⁷Li in the p3/2–p1/2 shell model with a quadrupole force

⁷Li is modelled as one proton and two neutrons outside an inert ⁴He core, in the finite basis of the orbits 0p3/2 and 0p1/2 at ε = 0 and 3 MeV. They interact only through the force −1.5 MeV·(r₁r₂/b²)² P₂(cos θ₁₂) between distinct nucleons, for oscillator orbitals of length b. Bound the ground-state energy E, the lowest of 21 levels.

After allowing for any numerical error, bounds are rounded outwards (lower ones down, upper ones up). Gaps come from the printed numbers.

Diagonal elements of the interaction V, in MeV:
p3/2–p3/2, J = 0…3: −1.88, −0.38, 1.13, −0.38
p3/2–p1/2, J = 1, 2: −1.88, −0.38 (T = 0) and 1.88, 0.38 (T = 1)
p1/2–p1/2, J = 0, 1: 0, 0
Between J = 0 pairs in p3/2, p1/2, V ≈ [−1.88, −2.65; −2.65, 0].

Average over all determinants of protons (p3/2)¹, neutrons (p3/2)². Pair counts times means of the unrounded V, isospin 0 then 1, are 1.25·(−0.375) + 1.75·0.625 for p3/2–p3/2. With Σε = 0, this centroid gives E ≤ 0.63.

H is the sum over 3 pairs of V + (ε₁ + ε₂)/2, whose lowest eigenvalues, with their (J, T), are at least −3.040 (0, 1), −2.870 (1, 0), −0.376 (3, 0) and 0.374 (2, 1). So E ≥ 3·(−3.040) ≥ −9.12.

Minimizing ⟨H⟩ over two-body density matrices that obey necessary conditions gives a lower bound. Coupled to good angular momentum, the matrix has 15 entries, with ⟨T²⟩ ≥ 3/4. D, Q and G require ⟨O†O⟩ ≥ 0 for O = aa, a†a† and a†a, and T1 and T2 require ⟨O†O + OO†⟩ ≥ 0 for a†a†a† and a†a†a, in blocks labelled by the rank and isospin of O. Where a row's optimum clearly violates a block not yet imposed, one is named.
conditions | blocks, largest size | E ≥ | gap | violated eigenvalue | time
D | 6, 3 | −9.12 | 77% | G(1, 0): −0.31 | 10 ms
DQ | 12, 3 | −9.12 | 77% | G(1, 0): −0.31 | 10 ms
DG | 14, 4 | −5.96 | 20% | T2(3/2, 1/2): −0.032 | 20 ms
DQG | 20, 4 | −5.96 | 20% | T2(3/2, 1/2): −0.032 | 20 ms
+T1 | 27, 5 | −5.96 | 20% | T2(3/2, 1/2): −0.032 | 30 ms
+T2 | 36, 17 | −5.88 | 18% | – | 60 ms
From above, Hartree–Fock (40 ms) gives −2.56 and diagonalization (21 states, 5 ms) gives −4.88. So −5.88 ≤ E ≤ −4.88 MeV, with the lower bound from the +T2 row, whose own certificate isn't printed. Gaps to that upper bound are shares of 5.51 MeV, the trial state's gain below the centroid.

In the trial state, the DQG certificate's squares make up its gap of 1.08 MeV (G 90%, D 10%). Of its 8 G blocks, these matter most. Listed, from unrounded values, are the lowest eigenvalue at the DQ optimum, the MeV lost if the block is dropped, its squares' value in the trial state, and the main transitions in its leading square.
block | eigenvalue | loss | value | transitions
(1, 0) | −0.31 | 3.0 | 0.86 | 33% p3/2→p3/2, 30% p1/2→p3/2, 28% p1/2→p1/2
(2, 0) | −0.18 | 0.032 | 0.07 | 75% p1/2→p3/2, 25% p3/2→p1/2
(3, 0) | −0.31 | 0.0056 | 0.03 | 100% p3/2→p3/2

The orbits' occupations (uncertified), and the number of pairs in the fullest J = 0 isotriplet, with I the total spin:
optimum | p3/2 | p1/2 | pairs | ⟨I²⟩
DQ | 2.52 | 0.48 | 3.00 | −9.8
DQG | 2.62 | 0.38 | 1.66 | 0.8
+T1 | 2.62 | 0.38 | 1.66 | 0.8
+T2 | 2.59 | 0.41 | 1.53 | 0.4
Hartree–Fock | 2.63 | 0.37 | 0.60 | 7.0
diagonalization | 2.60 | 0.40 | 1.02 | 3.8
The +T2 optimum is still no state, as an odd number of nucleons has ⟨I²⟩ ≥ 3/4.

With ⟨H⟩ ≤ −4.87 (just above the upper bound) added, the last rung proves that the lowest state has, on average, 1.99 to 2.95 nucleons in p3/2 and 0.05 to 1.01 in p1/2.